Density-matrix bounds for CN and a second CN at infinite separation

A is the cyano radical (CN). The bond length is set to 1.17 Å. H_A is its Coulomb Hamiltonian in the natural orbitals of a ²A₁ CASSCF(5,5)/cc-pVTZ solution (C2v labels), with 4 inner orbitals (4 a₁) kept full. It is counted from the determinant with occupations |22100⟩, at −92.2139 hartree.
1 (b₁), 2 (b₂): π; N 2p 53%, C 2p 47%
3 (a₁): σ on C; C 2p 51%, C 2s 44%
4 (b₁), 5 (b₂): π*; C 2p 53%, N 2p 47%

B is a copy of A, with orbitals 6 to 10.

E is the lowest energy, in millihartree (mEh), of H = H_A + H_B with 10 electrons, in any spin and shared in any way between these fixed orbitals. This finite model is defined by its integrals in double precision, and its lower bounds say nothing about the continuum. Does a lower bound for the whole equal the sum of those for the parts?

Energy bounds are rounded outwards (lower ones down, upper ones up). The gaps and percentages that follow come from the printed numbers.

⟨H⟩ is linear in the one- and two-electron density matrices (the moments), so its minimum under conditions that every state obeys is a lower bound, here certified in interval arithmetic. The minimizing moments are called the optimum. With annihilators a, occupations n = a†a and their total N, ⟨Y†Y⟩ ≥ 0 for any linear combination Y of monomials aa (D), a†a† (Q) or a†a (G). For aaa (T1) or a†aa (T2), the three-electron terms cancel in ⟨Y†Y + YY†⟩ ≥ 0. T2′ is ⟨Y†Y + CC†⟩ ≥ 0, where C is of type a†aa and Y adds single annihilators to it.

With 5 electrons, A's lowest doublet has the leading weights |22100⟩ 0.903, |11111⟩ 0.024, |02120⟩ 0.020, |20102⟩ 0.020. H conserves N_A, the number of electrons on A, so each part can be bounded alone at each charge, by DQG from below and full CI from above.
N_A | charges | spins of the trial states | E_A in | E_B in | sum in
3 | CN²⁺ + CN²⁻ | 3/2, 1/2 | [1421.5, 1424.3] | [658.8, 666.8] | [2080.3, 2091.1]
4 | CN⁺ + CN⁻ | 1, 0 | [405.9, 431.5] | [−120.8, −116.8] | [285.1, 314.7]
5 | CN + CN | 1/2, 1/2 | [−112.87, −96.80] | [−112.87, −96.80] | [−225.74, −193.60]
6 | CN⁻ + CN⁺ | 0, 1 | [−120.8, −116.8] | [405.9, 431.5] | [285.1, 314.7]
7 | CN²⁻ + CN²⁺ | 1/2, 3/2 | [658.8, 666.8] | [1421.5, 1424.3] | [2080.3, 2091.1]
By the same method, the other splits lie above 4900. So −225.74 ≤ E ≤ −193.60, and this model's lowest split is CN + CN. T1 and T2′ on each part raise the lower bound to −196.62. The trial energy of CN⁺ + CN⁻ is 508.3 mEh higher. This transfer energy is not the real species', since the orbitals were optimized for CN + CN, and favour those charges. The correlation energy, −E, is thus 193.6 mEh.

Now bound all 10 orbitals together, with spin-averaged moments and only ⟨X(N − 10)⟩ = 0 for X = 1 or a†a. The integer cuts are ⟨(N_A − j)(N_A − j − 1)⟩ ≥ 0 for whole j, which hold since no integer lies between j and j + 1. Gaps are to the numerically exact trial energy, −193.60. The last four columns are rounded, uncertified moments of each optimum.
conditions | E ≥ | gap over correlation energy | seconds | ⟨N_A⟩ | its variance | ⟨H_A⟩ | ⟨H_B⟩
DQ | −7966 | 4015% | 0.1 | 5.000 | −20.000 | −3982.9 | −3982.9
DQ, and variance ≥ 0 | −1285 | 564% | 0.2 | 5.000 | 0.000 | −642.5 | −642.5
DQG | −227.5 | 18% | 0.4 | 5.000 | 0.003 | −113.7 | −113.7
DQG+T1 | −203.34 | 5.0% | 0.8 | 5.000 | 0.001 | −101.7 | −101.7
DQG, plus T1 and T2′ on each part | −196.62 | 1.6% | 0.6 | 5.000 | 0.000 | −98.3 | −98.3
DQG+T1+T2′ | −196.62 | 1.6% | 3.6 | 5.000 | 0.000 | −98.3 | −98.3
DQG and integer cuts | −227.5 | 18% | 0.4 | 5.000 | 0.003 | −113.7 | −113.7
DQG+T1+T2′ and integer cuts | −196.62 | 1.6% | 3.2 | 5.000 | 0.000 | −98.3 | −98.3

DQ allows a negative variance, which G forbids with Y = N_A − 5.000. Variance ≥ 0 alone brings 86% of G's gain. DQG on the whole is 1.76 mEh (0.91% of the correlation energy) below DQG on the parts. Its occupations are 1.87, 1.87, 1.06, 0.10, 0.10, 1.87, 1.87, 1.06, 0.10, 0.10, against 1.91, 1.91, 1.00, 0.09, 0.09, 1.91, 1.91, 1.00, 0.09, 0.09 in Ψ, the product of the two trial states, each averaged over its spin. The line through A's lower bounds at 5 and 6 electrons passes under those at every other charge, shown or not, so H_A ≥ −112.87 − 7.93(N_A − 5). At ⟨N_A⟩ − 5 = 0.0000 that asks for −112.9, and the optimum's −113.7 breaks it.

The DQG optimum violates T1 within one part, for example on orbitals 1 [A: π], 3 [A: σ on C] and 4 [A: π*]. Take Y₁ = a₄↓a₄↑a₃↑ and Y₂ = a₄↑a₃↓a₁↑ (braces are anticommutators).
rounded mean of | Ψ | DQG
{Y₁†, Y₁} = n₃↑n₄↑n₄↓ + (1−n₃↑)(1−n₄↑)(1−n₄↓) = 1 − n₃↑ − n₄↑ − n₄↓ + n₃↑n₄↑ + n₃↑n₄↓ + n₄↑n₄↓ | 0.481 | 0.453
{Y₂†, Y₂} = n₁↑n₃↓n₄↑ + (1−n₁↑)(1−n₃↓)(1−n₄↑) | 0.011 | 0.006
{Y₁†, Y₂} = −[n₄↑ + (1−n₄↑)]a†₃↑a†₄↓a₃↓a₁↑ = −a†₃↑a†₄↓a₃↓a₁↑ | 0.057 | 0.082
In the last column the cross term's size exceeds the Cauchy–Schwarz limit √(0.453×0.006) = 0.052. For Y = Y₁ − 4Y₂, ⟨Y†Y + YY†⟩ = 0.453 + 16×0.006 − 8×0.082 = −0.107, against 0.201 in Ψ. Adding this 2×2 block gives E ≥ −226.6, closing 2.7% of the gap.

The DQG optimum violates T2 within one part, for example on orbitals 1 [A: π], 3 [A: σ on C] and 4 [A: π*]. Take Y₁ = a†₃↓a₄↑a₃↑ and Y₂ = a†₄↓a₄↑a₁↑.
rounded mean of | Ψ | DQG
{Y₁†, Y₁} = n₃↑(1−n₃↓)n₄↑ + (1−n₃↑)n₃↓(1−n₄↑) = n₃↓ − n₃↑n₃↓ + n₃↑n₄↑ − n₃↓n₄↑ | 0.495 | 0.460
{Y₂†, Y₂} = n₁↑n₄↑(1−n₄↓) + (1−n₁↑)(1−n₄↑)n₄↓ | 0.012 | 0.004
{Y₁†, Y₂} = −[n₄↑ + (1−n₄↑)]a†₃↑a†₄↓a₃↓a₁↑ = −a†₃↑a†₄↓a₃↓a₁↑ | 0.057 | 0.082
In the last column the cross term's size exceeds the Cauchy–Schwarz limit √(0.460×0.004) = 0.043. For Y = Y₁ − 4Y₂, ⟨Y†Y + YY†⟩ = 0.460 + 16×0.004 − 8×0.082 = −0.132, against 0.231 in Ψ. Adding this 2×2 block gives E ≥ −227.0, closing 1.5% of the gap. Some tries that closed less are left out.